Two coupled potential curves

(a) A particle on the line with two internal states has H = −d²/dx² + [[V₁, C], [C, V₂]] (ħ²/2m = 1), with V₁ = x², V₂ = x² − x + 1 and C = x/2. Enclose its lowest energy E₀.
(b) As in (a), with V₂ = x² − 2x + 1.

Bounds are rounded outwards (lower ones down, upper ones up). Gaps and percentages come from the rounded numbers as printed.

(a) Each channel obeys −d²/dx² ≥ W′ − W² with a W of its own. So with Uᵢ = Vᵢ + Wᵢ′ − Wᵢ², H ≥ E if U₁ > E and (U₁ − E)(U₂ − E) ≥ C² everywhere.

Take W₁ = W₂ = 4x/5 − 1/10, and E = 7/10. Then
  U₁ − E = 9x²/25 + 4x/25 + 9/100 = (9/25)(x + 2/9)² + 13/180
  U₂ − E = 9x²/25 − 21x/25 + 109/100
  (U₁ − E)(U₂ − E) − C² = 81x⁴/625 − 153x³/625 + 101x²/2500 + 247x/2500 + 981/10000 = (81/625)(x² − 17x/18 − 3/8)² + (11/500)(x + 7/44)² + 349/4400
so E₀ ≥ 7/10 = 0.7.

Take W₁ = 5x/6 and W₂ = x − 1/2, and E = 4/5. Then
  U₁ − E = 11x²/36 + 1/30
  U₂ − E = 19/20
  (U₁ − E)(U₂ − E) − C² = 29x²/720 + 19/600
so E₀ ≥ 4/5 = 0.8.

Upper bound. Put exp(−a(x − bᵢ)²/2) in channel i, with overlap exp(−a(b₁ − b₂)²/4). For a = 1, b₁ = 0 and b₂ = 1, the channels' energies are 1/2 + 1/2 = 1 and 1/2 + 1/2 + 1 = 2, and their coupling is e^(−1/4)/4. So E₀ ≤ 3/2 − √((1/2)² + e^(−1/2)/16) < 0.964.

So 0.800 ≤ E₀ ≤ 0.964, a gap of 17% of the height above the lower adiabatic curve's minimum (0.944). Numerically (uncertified) E₀ ≈ 0.9442. On the same scale the lower bounds 0.700 and 0.800 miss it by 26% and 15%, and the upper by 2.1%.

(b) Take W₁ = W₂ = 2x/3 − 1/3, and E = 1/6. Then
  U₁ − E = 5x²/9 + 4x/9 + 7/18 = (5/9)(x + 2/5)² + 3/10
  U₂ − E = 5x²/9 − 14x/9 + 25/18
  (U₁ − E)(U₂ − E) − C² = 25x⁴/81 − 50x³/81 + 5x²/108 + x/81 + 175/324 = (x − 7/5)²[(25/81)(x + 2/5)² + 11/168] + (1/56)(x − 21/5)²
so E₀ ≥ 1/6 > 0.166.

Take W₁ = 3x/5 and W₂ = x − 1, and E = 7/12. Then
  U₁ − E = 16x²/25 + 1/60
  U₂ − E = 5/12
  (U₁ − E)(U₂ − E) − C² = x²/60 + 1/144
so E₀ ≥ 7/12 > 0.583.

For a = 1, b₁ = 1/2 and b₂ = 1, the channels' energies are 1/2 + 1/2 + 1/4 = 5/4 and 1/2 + 1/2 = 1, and their coupling is 3e^(−1/16)/8. So E₀ ≤ 9/8 − √((1/8)² + 9e^(−1/8)/64) < 0.752.

So 0.583 ≤ E₀ ≤ 0.752, a gap of 18% of the height above the lower adiabatic curve's minimum (0.939). Numerically (uncertified) E₀ ≈ 0.7309. On the same scale the lower bounds 0.166 and 0.583 miss it by 60% and 16%, and the upper by 2.2%.